Quantum energy of a crystal with the diatomic honeycomb structure at T = 1/4

An infinite planar crystal has lattice vectors (1, 1) and (−1, 2) along two unit axes at 60°, with A of mass 3 at (0, 0) and B of mass 1 at (1, 0). Each pair along a unit vector n has energy ½κ(n·(u − u′))² in its in-plane displacements, with κ = 4 at distance 1, κ = 2 at distance √3 and κ = 1 at distance 2. With ħ and Boltzmann's constant 1, bound W, the excess of the quantum over the classical mean energy per mode.

Bounds are rounded outwards (lower ones down, upper ones up), and the gaps between them come from the printed numbers.

W is the mean of g = T(y coth y − 1), y = 2√x, over the eigenvalues x = ω² of D, the matrix of force constants with each row divided by the mass of its site. As a sum of 2Tx/(x + ν²) over Matsubara frequencies ν, g(x) has derivatives of alternating sign. Since (a − b)² ≤ 2a² + 2b² for each spring, x is at most twice the highest ω² of one atom with the rest clamped, so x ≤ 27.

Site A has three springs of 4 to mass 1, six springs of 2 to mass 3 and three springs of 1 to mass 1, so its own block of D has eigenvalues 9/2, 9/2 and it adds to tr D² 2×(9/2)² + 3×16/3 + 6×4/9 + 3×1/3 = 361/6.
Site B has three springs of 4 to mass 3, six springs of 2 to mass 1 and three springs of 1 to mass 3, so its own block of D has eigenvalues 27/2, 27/2 and it adds to tr D² 2×(27/2)² + 3×16/3 + 6×4 + 3×1/3 = 811/2.

For k = 0, 1, …, the moments mₖ = ⟨xᵏ⟩ begin 1, 9, 1397/12, 62509/36, 3988925/144, 198748363/432. The means of (27 − x)xᵏ begin 18, 1519/12, 12662/9, 2762047/144, 62177281/216, 1108681075/243.

A Gauss, Radau or Lobatto rule replaces the spectrum by a few weighted nodes with the same moments up to order K, fixing none, one or both ends of x's range as nodes. The others are the roots of a polynomial that is orthogonal under the weight which vanishes at those ends. The rule integrates a Hermite interpolant of g, whose remainder has one sign, so rules with a node at 0 give lower bounds and the others upper bounds.
K = 1: Lobatto gives (2/3) g(0) + (1/3) g(27), so W ≥ 0.782.
   Gauss gives g(9), so W ≤ 1.251.
K = 2: Radau gives (425/1397) g(0) + (972/1397) g(1397/108), so W ≥ 1.077.
   Radau gives 0.9015 g(1519/216) + (425/4313) g(27) ≈ 0.9700 + 0.2314, so W ≤ 1.202.
K = 3: Lobatto gives 0.2448 g(0) + 0.716948 g(11.1143) + 0.03821 g(27) ≈ 0 + 1.0159 + 0.0897, so W ≥ 1.105.
   Gauss, from the roots of 1020x² − 19832x + 59743, gives 0.56018 g(3.7268) + 0.43982 g(15.716) ≈ 0.401 + 0.762, so W ≤ 1.163.
K = 4: Radau, from the roots of x² − 22.737x + 101.18, gives 0.1281 g(0) + 0.5220 g(6.071) + 0.34985 g(16.666) ≈ 0 + 0.5127 + 0.6267, so W ≥ 1.139.
   Radau, from the roots of x² − 17.974x + 48.238, gives 0.509535 g(3.2837) + 0.480562 g(14.690) + 0.00990337 g(27) ≈ 0.335 + 0.801 + 0.023, so W ≤ 1.159.

Gaps are relative to the last row's midpoint, W ≈ 1.15, and some odd K are skipped.
K | W ≥ | W ≤ | gap/W
5 | 1.144 | 1.155 | 0.96%
6 | 1.1499 | 1.1539 | 0.35%
7 | 1.1505 | 1.1525 | 0.17%
8 | 1.15138 | 1.15231 | 0.081%
10 | 1.15178 | 1.15201 | 0.020%
12 | 1.151847 | 1.151905 | 0.0050%
14 | 1.151872 | 1.151885 | 0.0011%
16 | 1.1518767 | 1.1518801 | 0.00030%
18 | 1.15187780 | 1.15187852 | 6.3×10⁻⁵%
These rules and 18 exact moments took 0.3 s. The Wigner–Kirkwood series begins 3 − 1397/135 + 500072/8505 − 638228/1701 ≈ −323.8, with growing terms. At K = 8, knowing only x ≤ 54 gives W ≤ 1.15241, and having no ceiling W ≤ 1.15250, which multiply the gap by 1.1 and 1.2.

Taking diagonal elements on A alone, with moments 1, 9/2, 361/12, 20203/72, 482053/144, 40170343/864, …, bounds its kinetic energy per coordinate: 0.50389734 ≤ ⟨p²/2m⟩ ≤ 0.50389767, where classically it is 1/8.